One qubit and three modes with anisotropic, quadrature and transverse coupling

With Pauli matrices X, Y, Z and untruncated oscillators a, b and c, in units of a's quantum,
H = 0.5Z + a†a + b†b + 1.5c†c + [(X + 0.5iY)a† + h.c.] + [0.8iYb† + h.c.] + 0.4X(c + c†).
Bound the ground energy E from below, by sums of squares and by constraints on the ground state's moments.

Bounds are rounded outwards (lower ones down, upper ones up). Gaps and percentages come from the printed numbers, unless stated otherwise.

H is real and commutes with Z(−1)^(a†a + b†b + c†c). A Ritz state with up to 10 quanta gives E ≤ −1.66216246, which is S ≈ 1.16 below the uncoupled level at −0.500. Dropping the squares A†A with A = X + 0.5iY + a, A†A with A = 0.8iY + b and 1.5A†A with A = (4/15)X + c leaves −599/300 + 1.5Z, so E ≥ −3.4967, a gap of 1.6 S.

Any other squares A†A may be dropped too, if what remains acts on the qubit alone. Letting A combine a, a†, b, b†, c, c† and qubit operators of the same symmetry gives −2.2717, closing 67% of that gap. Further terms in A, the best pair first, with the runners-up in brackets:
Za and Za†: −1.7528, 95% closed (in their place, the pair with Zb would reach about −1.9555 and that with Zc −2.2175).
Zb and Zb†: −1.7071, 98% closed (in their place, the pair with Zc would reach about −1.7392).

Pruned and rounded, such a certificate is H = R + Σ Qᵢⱼvᵢ†vⱼ, with Q positive semidefinite and given by its lower triangle:
v = (X, iY, a, a†, b, b†, c, Za, Za†),
Q = [0.36; −0.35, 1.09; 0.03, 0.17, 0.27; 0.1, −0.21, −0.09, 0.1; −0.13, 0.51, −0.08, 0.03, 0.87; 0.13, −0.29, −0.03, 0.08, 0, 0.13; 0.4, 0, 0, 0, 0, 0, 1.5; −0.05, 0.5, 0.1, −0.06, 0.1, −0.16, 0, 0.46; −0.17, 0.37, 0.06, −0.1, 0.16, −0.1, 0, 0.09, 0.17].
Expanding reproduces H's terms with oscillators, for example:
Xa: 0.03 + 0.1 + 0.5 + 0.37 = 1
iYa: 0.05 − 0.17 − 0.17 − 0.21 = −0.5
iYb: −0.51 − 0.29 = −0.8
Xc: 0.4
a†a: 0.27 + 0.1 + 0.46 + 0.17 = 1
b†b: 0.87 + 0.13 = 1
c†c: 1.5
Xb: −0.13 + 0.13 = 0
a²: −0.09 + 0.09 = 0
ab: −0.03 + 0.03 = 0
What remains is R = −1.85, so E ≥ −1.85. This short version closes 90% of the first gap.

Allowing every A that is linear in the oscillators is the same as minimizing ⟨H⟩ over moments of degree 2 with all ⟨A†A⟩ ≥ 0, and gives −1.7031. An eigenstate also has ⟨[H, O]⟩ = 0, which that optimum violates. Of the most violated cases, these four gain most, with shares from unrounded bounds:
[H, Xa] = −1 + 0.5Z − Xa + iYa − Za² + Za†a − 1.6(Zab − Zb†a) has the mean 0.18. Imposed alone, it closes 14% of what is left.
[H, iYb] = 0.8 + Xb − iYb − 2(Zab + Za†b) − 0.8(Zbc + Zc†b) has the mean −0.11. Imposed alone, it closes 6.1% of what is left.
[H, iYa] = 0.5 − Z + Xa − iYa − 2(Za² + Za†a) − 0.8(Zac + Zc†a) has the mean 0.15. Imposed alone, it closes 3.3% of what is left.
[H, Xc] = −0.4 − 1.5Xc + iYc − Zac + Za†c − 1.6(Zbc − Zb†c) has the mean 0.077. Imposed alone, it closes 3.1% of what is left.
A ground state has ⟨O†[H, O]⟩ ≥ 0 as well, since O cannot lower its energy. The cases that limit the fourth moments are
O = a²: ⟨2Xa†²a + iYa†²a + 2a†²a²⟩ ≤ 0.
O = ab: ⟨0.8iYa†b†a + Xa†b†b + 0.5iYa†b†b + 2a†b†ab⟩ ≤ 0.
O = ac: ⟨0.4Xa†c†a + Xa†c†c + 0.5iYa†c†c + 2.5a†c†ac⟩ ≤ 0.
O = b²: ⟨1.6iYb†²b + 2b†²b²⟩ ≤ 0.
O = bc: ⟨0.4Xb†c†b + 0.8iYb†c†c + 2.5b†c†bc⟩ ≤ 0.
O = c²: ⟨0.8Xc†²c + 3c†²c²⟩ ≤ 0.

In the table O runs over the products whose commutator fits the degree, and ⟨Oᵢ†[H, Oⱼ]⟩ is a positive matrix.
constraints | moments | lower bound | gap/S | time
degree 2: squares | 31 | −1.7031 | 0.035 | 10 ms
and [H, O] | 31 | −1.6785 | 0.014 | 20 ms
and O†[H, O] | 31 | −1.6785 | 0.014 | 30 ms
degree 4: squares alone | 219 | −1.7031 | 0.035 | 0.2 s
and O†[H, O] for O = a², ab, ac, b², bc, c² | 219 | −1.6638 | 0.0014 | 0.1 s
and [H, O] | 219 | −1.66277 | 5.2e-4 | 0.2 s
and O†[H, O] | 219 | −1.66216321 | 6.5e-7 | 0.5 s
Squares of degree 4 alone gain nothing, as their quartic terms cannot cancel. The solver's residuals are bounded with the ground state's ‖aᵏψ‖ ≤ 1.5ᵏ, ‖bᵏψ‖ ≤ 0.8ᵏ and ‖cᵏψ‖ ≤ (4/15)ᵏ, which follow from taking those powers for O. Maximizing ⟨H⟩ under the last row's constraints gives E ≤ −1.66201 with no trial state.

With ⟨H⟩ held below the Ritz bound, the sixth row encloses these moments of the equal mixture of ground states:
moment | first row's optimum (uncertified) | proved
⟨Z⟩ | −0.375 | [−0.406, −0.404]
⟨Xa⟩ | −0.625 | [−0.545, −0.541]
⟨iYa⟩ | 0.296 | [0.303, 0.306]
⟨iYb⟩ | 0.319 | [0.303, 0.306]
⟨Xc⟩ | −0.172 | [−0.1503, −0.1494]
⟨a²⟩ | 0.477 | [0.389, 0.394]
⟨a†a⟩ | 0.486 | [0.371, 0.376]
⟨b†b⟩ | 0.140 | [0.122, 0.126]
⟨c†c⟩ | 0.034 | [0.0267, 0.0273]